Two-electron density-matrix bounds for triplet CoN at 3.1 Å, (12e, 9o)

The bond is stretched from 1.54 to 3.1 Å. H is the Coulomb Hamiltonian of 12 electrons in the 9 natural orbitals of a ³B₁ CASSCF/cc-pVDZ solution, with 11 inner orbitals (7 a₁, 2 b₁, 2 b₂) kept full. This finite model is defined by its integrals in double precision, and its lower bounds say nothing about the continuum.

Orbitals (C2v labels; main atomic weights):
1 (a₁): Co 4sσ
2 (b₁): Co 3dπ
3 (a₂): Co 3dδ
4 (a₁): Co 3d
5 (b₂): Co 3dπ
6 (a₁): mixed; Co 3d 60%, N 2p 39%
7 (b₁), 8 (b₂): N 2pπ
9 (a₁): σ*; N 2p 56%, Co 3d 43%

The determinant Φ with occupations |222122100⟩ and unpaired spins up lies at −1434.5378 hartree. E is H's lowest triplet eigenvalue, in millihartree (mEh) from there, and −E will be called the correlation energy. How closely does each positivity condition bound E, and what does it forbid?

Energy bounds are rounded outwards (lower ones down, upper ones up). The gaps and percentages that follow come from the printed numbers, and are rounded down where marked ≥.

⟨H⟩ is linear in the one- and two-electron density matrices (the moments), so its minimum under conditions that every state obeys is a lower bound, here certified in interval arithmetic. The minimizing moments are called the optimum. With annihilators a, occupations n = a†a and their total N, ⟨B†B⟩ ≥ 0 for any linear combination B of monomials aa (D), a†a† (Q) or a†a (G). For aaa (T1) or a†aa (T2), the three-electron terms cancel in ⟨B†B + BB†⟩ ≥ 0. With S_z = S = 1, the sum rules are ⟨X(N↑ − 7)⟩ = ⟨X(N↓ − 5)⟩ = ⟨XS₊⟩ = 0 for X = 1 or a†a. They fix 21 ↑↑, 35 ↑↓ and 10 ↓↓ electron pairs, and 1, 8 and 6 hole pairs. The 1,279 distinct moments fill blocks of these sizes.
operators | A₁ | A₂ | B₁ | B₂
D, Q, ΔS_z = 0 | 25 | 16 | 20 | 20
D, Q, ΔS_z = ±1 | 8 | 8 | 10 | 10
G, ΔS_z = 0 | 50 | 32 | 40 | 40
G, ΔS_z = ±1 | 25 | 16 | 20 | 20
T1, ΔS_z = ±1/2 | 80 | 80 | 82 | 82
T1, ΔS_z = ±3/2 | 16 | 24 | 22 | 22
T2, ΔS_z = ±1/2 | 276 | 249 | 264 | 264
T2, ΔS_z = ±3/2 | 80 | 80 | 82 | 82

Full CI (858 ³B₁ functions) gives a state Ψ with the leading weights |222111111⟩ 0.345, |222112110⟩ 0.213, |222110112⟩ 0.198, |211221111⟩ 0.074, |211222110⟩ 0.045, |211220112⟩ 0.041 and occupations 2.000, 1.834, 1.834, 1.173, 1.167, 1.017, 1.000, 0.999, 0.976. Φ has little weight in it, so the correlation energy here includes a change of configuration. Another triplet lies only about 2.6 mEh higher, so an optimum may resemble a mixture of states more than Ψ. Ψ proves E ≤ −1259.80 and is numerically exact, so a lower bound's gap to that is its own slack. Among cheaper upper bounds, CISD (111 functions) gives −1167, CISDT (402 functions) gives −1253.3 and CISDTQ (723 functions) gives −1259.69, with excitations counted by orbital occupations.

In the ladder, Pauli caps each spin orbital at one electron. An eigenvalue is the least value of a condition's mean square over B with coefficients of norm 1, and the last column has those below −10⁻⁵ of the next two conditions, at each optimum.
conditions | E ≥ | gap | gap over −E | seconds | eigenvalues
D | −16074 | 14814.2 | 1176% | 0.7 | Q −5.0, G −31
D+Pauli | −15014 | 13754.2 | 1092% | 0.9 | Q −1.0, G −9.2
DQ | −3834 | 2574.2 | 204% | 0.9 | G −1.9, T1 −0.50
DG | −1368.5 | 108.7 | 8.6% | 1.2 | Q −0.43, T1 −0.23
DQG | −1290.2 | 30.4 | 2.4% | 1.3 | T1 −0.095, T2 −0.21
DQG+T1 | −1289.9 | 30.1 | 2.4% | 2.5 | T2 −0.14
DQG+T2 | −1265.94 | 6.14 | 0.49% | 16 | T1 −0.00011
DQG+T1+T2 | −1265.94 | 6.14 | 0.49% | 19 | –

D alone lets orbital 8 [N 2pπ] hold 5.96 electrons, and Pauli closes 7.2% of the D gap.

The D+Pauli optimum violates Q, for example on orbital 7 [N 2pπ]. For B = a†₇↑a†₇↓, B†B = (1−n₇↑)(1−n₇↓) = 1 − n₇↑ − n₇↓ + n₇↑n₇↓ has the rounded mean 0.000 in Ψ, but −1.000 in that optimum. In all, Q closes 81% of the D+Pauli gap. Imposing this inequality alone gives E ≥ −14382, or 5.7% of the gain from Q.

The DQ optimum violates G, for example on orbitals 5 [Co 3dπ] and 7 [N 2pπ]. For B = a†₇↓a₅↓, B†B = n₅↓(1−n₇↓) = n₅↓ − n₅↓n₇↓ has the mean 0.351 in Ψ, but −0.543 in that optimum. In all, G closes 99% of the DQ gap. Imposing this inequality alone gains next to nothing. All of G on these 2 orbitals gains next to nothing.

The DG optimum violates Q, for example on orbital 2 [Co 3dπ]. For B = a†₂↑a†₂↓, B†B = (1−n₂↑)(1−n₂↓) = 1 − n₂↑ − n₂↓ + n₂↑n₂↓ has the rounded mean 0.000 in Ψ, but −0.102 in that optimum. In all, Q closes 72% of the DG gap. Imposing this inequality alone gives E ≥ −1364.7, or 4.9% of the gain from Q.

The DQG optimum violates T1, for example on orbitals 4 [Co 3d], 6 [mixed] and 9 [σ*]. For B = a₉↓a₆↓a₄↓ (braces are anticommutators), {B†, B} = n₄↓n₆↓n₉↓ + (1−n₄↓)(1−n₆↓)(1−n₉↓) = 1 − n₄↓ − n₆↓ − n₉↓ + n₄↓n₆↓ + n₄↓n₉↓ + n₆↓n₉↓ has the mean 0.165 in Ψ, but −0.040 in that optimum. In all, T1 closes 1.0% of the DQG gap. Imposing this inequality alone gains next to nothing. All of T1 on these 3 orbitals gains next to nothing.

The DQG optimum violates T2, for example on orbitals 2 [Co 3dπ], 3 [Co 3dδ], 4 [Co 3d], 5 [Co 3dπ] and 7 [N 2pπ]. Take B₁ = a†₇↑a₃↓a₂↓ and B₂ = a†₇↑a₅↓a₄↓.
rounded mean of | Ψ | DQG
{B₁†, B₁} = n₂↓n₃↓(1−n₇↑) + (1−n₂↓)(1−n₃↓)n₇↑ = n₇↑ + n₂↓n₃↓ − n₂↓n₇↑ − n₃↓n₇↑ | 0.309 | 0.115
{B₂†, B₂} = n₄↓n₅↓(1−n₇↑) + (1−n₄↓)(1−n₅↓)n₇↑ | 0.208 | 0.036
{B₁†, B₂} = [(1−n₇↑) + n₇↑]a†₂↓a†₃↓a₅↓a₄↓ = a†₂↓a†₃↓a₅↓a₄↓ | −0.157 | −0.087
In the last column the cross term's size exceeds the Cauchy–Schwarz limit √(0.115×0.036) = 0.064. For B = B₁ + 2B₂, ⟨B†B + BB†⟩ = 0.115 + 4×0.036 − 4×0.087 = −0.089, against 0.513 in Ψ. In all, T2 closes 80% of the DQG gap. Imposing this 2×2 block alone gains next to nothing. All of T2 on these 5 orbitals gains next to nothing.

The DQG+T1 optimum violates T2, for example on orbitals 2 [Co 3dπ], 6 [mixed] and 7 [N 2pπ]. Take B₁ = a†₆↑a₇↓a₂↑ and B₂ = a†₆↑a₇↓a₇↑.
rounded mean of | Ψ | DQG+T1
{B₁†, B₁} = n₂↑(1−n₆↑)n₇↓ + (1−n₂↑)n₆↑(1−n₇↓) = n₆↑ − n₂↑n₆↑ + n₂↑n₇↓ − n₆↑n₇↓ | 0.100244 | 0.235268
{B₂†, B₂} = (1−n₆↑)n₇↑n₇↓ + n₆↑(1−n₇↑)(1−n₇↓) | 0.000035 | 0.000099
{B₁†, B₂} = [(1−n₆↑)n₇↓ − n₆↑(1−n₇↓)]a†₂↑a₇↑ = −(n₆↑ − n₇↓)a†₂↑a₇↑ | 0.001301 | 0.005440
In the last column the cross term's size exceeds the Cauchy–Schwarz limit √(0.235268×0.000099) = 0.004826. For B = B₁ − 34B₂, ⟨B†B + BB†⟩ = 0.235268 + 1156×0.000099 − 68×0.005440 = −0.020208, against 0.052236 in Ψ. In all, T2 closes 80% of the DQG+T1 gap. Imposing this 2×2 block alone gains next to nothing. All of T2 on these 3 orbitals gains next to nothing.

The optima's moments, here and above, are uncertified. In this selection, n with no arrow counts both spins, and S is an orbital's spin.
rounded mean of | Ψ | DQG+T1+T2 | DQG+T1 | DQG | DQ
n₁ | 2.000 | 2.000 | 2.000 | 2.000 | 1.500
n₂ | 1.834 | 1.534 | 1.422 | 1.427 | 1.992
n₃ | 1.834 | 1.521 | 1.419 | 1.422 | 1.507
n₄ | 1.173 | 1.333 | 1.385 | 1.388 | 1.172
n₅ | 1.167 | 1.347 | 1.390 | 1.386 | 1.314
n₆ | 1.017 | 1.173 | 1.241 | 1.242 | 1.210
n₇ | 1.000 | 1.000 | 1.000 | 1.000 | 1.000
n₈ | 0.999 | 1.000 | 1.000 | 1.000 | 1.003
n₉ | 0.976 | 1.092 | 1.143 | 1.136 | 1.303
a†₉↑a†₉↓a₆↓a₆↑ | −0.250 | −0.180 | −0.155 | −0.176 | −0.135
a†₉↑a†₉↓a₄↓a₄↑ | −0.021 | −0.017 | −0.017 | −0.025 | 0.027
a†₆↑a†₆↓a₄↓a₄↑ | −0.014 | −0.010 | −0.009 | −0.007 | −0.040
S₅·S₇ | −0.252 | −0.195 | −0.186 | −0.258 | −0.027
S₅·S₈ | −0.248 | −0.192 | −0.187 | −0.173 | −0.175

So −1265.94 ≤ E ≤ −1259.80. CISD provably holds at least 1167/1290.2 ≥ 90.4% of the correlation energy by DQG, and 1167/1265.94 ≥ 92.1% by DQG+T1+T2.